Rotating before bounding: an Ising model with Dzyaloshinskii–Moriya terms on a triangle

Each site has a spin ½ with Pauli matrices X, Y, Z, and a string is a product of these. Enclose the lowest eigenvalue E₀ of
  (a) H = −4Z₁Z₂ − 4Z₁Z₃ − 4Z₂Z₃ + X₁Z₂ − Z₁X₂ + X₁Z₃ − Z₁X₃ + X₂Z₃ − Z₂X₃
  (b) H = −Z₁Z₂ − 4Z₁Z₃ − 2Z₂Z₃ + X₁Z₂ − Z₁X₂ + X₁Z₃ − Z₁X₃ + X₂Z₃ − Z₂X₃

Bounds, including intermediate ones, are rounded outwards (lower ones down, upper ones up). Percentages come from the rounded numbers as printed.

(a) A sum Σ aP of mutually anticommuting strings squares to Σ a², so it is at least −√(Σ a²). Splitting the terms into such groups,
  X₁Z₂ − 4Z₁Z₂ ≥ −√(1 + 16) = −√17
  −Z₁X₃ + X₂Z₃ − 4Z₂Z₃ ≥ −√(1 + 1 + 16) = −3√2
  −Z₂X₃ + X₁Z₃ − 4Z₁Z₃ ≥ −√(1 + 1 + 16) = −3√2
  −Z₁X₂ ≥ −1
and E₀ ≥ −1 − 6√2 − √17 ≥ −13.6084.

A unitary U = exp(iθG/2) keeps the spectrum but changes this bound, so G and θ can be chosen to improve it. A string P that anticommutes with G becomes U†PU = cP + i·sPG, where c = cos θ and s = sin θ. G = Y₂ with c = 0.96, s = −0.28 sends
  −4Z₁Z₂ → −3.84Z₁Z₂ + 1.12Z₁X₂, −4Z₂Z₃ → −3.84Z₂Z₃ + 1.12X₂Z₃, X₁Z₂ → 0.96X₁Z₂ − 0.28X₁X₂, −Z₁X₂ → −0.96Z₁X₂ − 0.28Z₁Z₂, X₂Z₃ → 0.96X₂Z₃ + 0.28Z₂Z₃, −Z₂X₃ → −0.96Z₂X₃ + 0.28X₂X₃
and gives H′ = −4.12Z₁Z₂ + 0.16Z₁X₂ − 4Z₁Z₃ − 3.56Z₂Z₃ + 2.08X₂Z₃ + 0.96X₁Z₂ − 0.28X₁X₂ + X₁Z₃ − Z₁X₃ − 0.96Z₂X₃ + 0.28X₂X₃.

Grouping again,
  −0.28X₁X₂ − Z₁X₃ − 3.56Z₂Z₃ ≥ −3.709
  0.16Z₁X₂ ≥ −0.16
  0.96X₁Z₂ − 4.12Z₁Z₂ + 0.28X₂X₃ + 2.08X₂Z₃ ≥ −4.723
  −0.96Z₂X₃ + X₁Z₃ − 4Z₁Z₃ ≥ −4.234
so E₀ ≥ −12.826.

For an upper bound, use the original H and take the state (unnormalized, with Z = 1 on ↑):
  7|↑↑↑⟩ + |↑↑↓⟩ − |↓↑↑⟩ on sites 1, 2 and 3, with ⟨X₁Z₂⟩ = ⟨X₁Z₃⟩ = −14/51, ⟨Z₁X₂⟩ = ⟨X₂Z₃⟩ = 0, ⟨Z₁Z₂⟩ = ⟨Z₂Z₃⟩ = 49/51, ⟨Z₁X₃⟩ = ⟨Z₂X₃⟩ = 14/51, ⟨Z₁Z₃⟩ = 47/51
This gives ⟨H⟩ = −4·(49/51) − 4·(47/51) − 4·(49/51) − 14/51 − 14/51 − 14/51 − 14/51 = −212/17 ≤ −12.4705.

Hence −12.826 ≤ E₀ ≤ −12.4705, a gap of 2.9% of the trial energy's depth below the spectrum's mean (at 0). Numerically (uncertified) E₀ ≈ −12.4923, so the lower bound has 94% of the slack.

(b) Grouping the terms,
  X₁Z₂ − Z₁Z₂ ≥ −√(1 + 1) = −√2
  −Z₁X₃ + X₂Z₃ − 2Z₂Z₃ ≥ −√(1 + 1 + 4) = −√6
  −Z₂X₃ + X₁Z₃ − 4Z₁Z₃ ≥ −√(1 + 1 + 16) = −3√2
  −Z₁X₂ ≥ −1
and E₀ ≥ −1 − 4√2 − √6 ≥ −9.1064.

G = Y₂ with c = 0.6, s = −0.8 sends
  −Z₁Z₂ → −0.6Z₁Z₂ + 0.8Z₁X₂, −2Z₂Z₃ → −1.2Z₂Z₃ + 1.6X₂Z₃, X₁Z₂ → 0.6X₁Z₂ − 0.8X₁X₂, −Z₁X₂ → −0.6Z₁X₂ − 0.8Z₁Z₂, X₂Z₃ → 0.6X₂Z₃ + 0.8Z₂Z₃, −Z₂X₃ → −0.6Z₂X₃ + 0.8X₂X₃
and gives H′ = −1.4Z₁Z₂ + 0.2Z₁X₂ − 4Z₁Z₃ − 0.4Z₂Z₃ + 2.2X₂Z₃ + 0.6X₁Z₂ − 0.8X₁X₂ + X₁Z₃ − Z₁X₃ − 0.6Z₂X₃ + 0.8X₂X₃.
G = Y₁ with c = 0.96, s = 0.28 sends
  −1.4Z₁Z₂ → −1.344Z₁Z₂ − 0.392X₁Z₂, 0.2Z₁X₂ → 0.192Z₁X₂ + 0.056X₁X₂, −4Z₁Z₃ → −3.84Z₁Z₃ − 1.12X₁Z₃, 0.6X₁Z₂ → 0.576X₁Z₂ − 0.168Z₁Z₂, −0.8X₁X₂ → −0.768X₁X₂ + 0.224Z₁X₂, X₁Z₃ → 0.96X₁Z₃ − 0.28Z₁Z₃, −Z₁X₃ → −0.96Z₁X₃ − 0.28X₁X₃
and gives H″ = −1.512Z₁Z₂ + 0.184X₁Z₂ + 0.416Z₁X₂ − 0.712X₁X₂ − 4.12Z₁Z₃ − 0.16X₁Z₃ − 0.4Z₂Z₃ + 2.2X₂Z₃ − 0.96Z₁X₃ − 0.28X₁X₃ − 0.6Z₂X₃ + 0.8X₂X₃.

Grouping again,
  −0.712X₁X₂ + 0.184X₁Z₂ − 0.96Z₁X₃ − 4.12Z₁Z₃ ≥ −4.294
  0.416Z₁X₂ − 0.6Z₂X₃ − 0.4Z₂Z₃ ≥ −0.833
  −1.512Z₁Z₂ + 0.8X₂X₃ + 2.2X₂Z₃ ≥ −2.787
  −0.28X₁X₃ − 0.16X₁Z₃ ≥ −0.323
so E₀ ≥ −8.237.

For an upper bound, use the original H and take the state:
  6|↑↑↑⟩ + |↑↑↓⟩ − |↓↑↑⟩ on sites 1, 2 and 3, with ⟨X₁Z₂⟩ = ⟨X₁Z₃⟩ = −6/19, ⟨Z₁X₂⟩ = ⟨X₂Z₃⟩ = 0, ⟨Z₁Z₂⟩ = ⟨Z₂Z₃⟩ = 18/19, ⟨Z₁X₃⟩ = ⟨Z₂X₃⟩ = 6/19, ⟨Z₁Z₃⟩ = 17/19
This gives ⟨H⟩ = −18/19 − 4·(17/19) − 2·(18/19) − 6/19 − 6/19 − 6/19 − 6/19 = −146/19 ≤ −7.6842.

Hence −8.237 ≤ E₀ ≤ −7.6842, a gap of 7.2% of the trial energy's depth below the spectrum's mean (at 0). Numerically E₀ ≈ −7.7091, so the lower bound has 95% of the slack.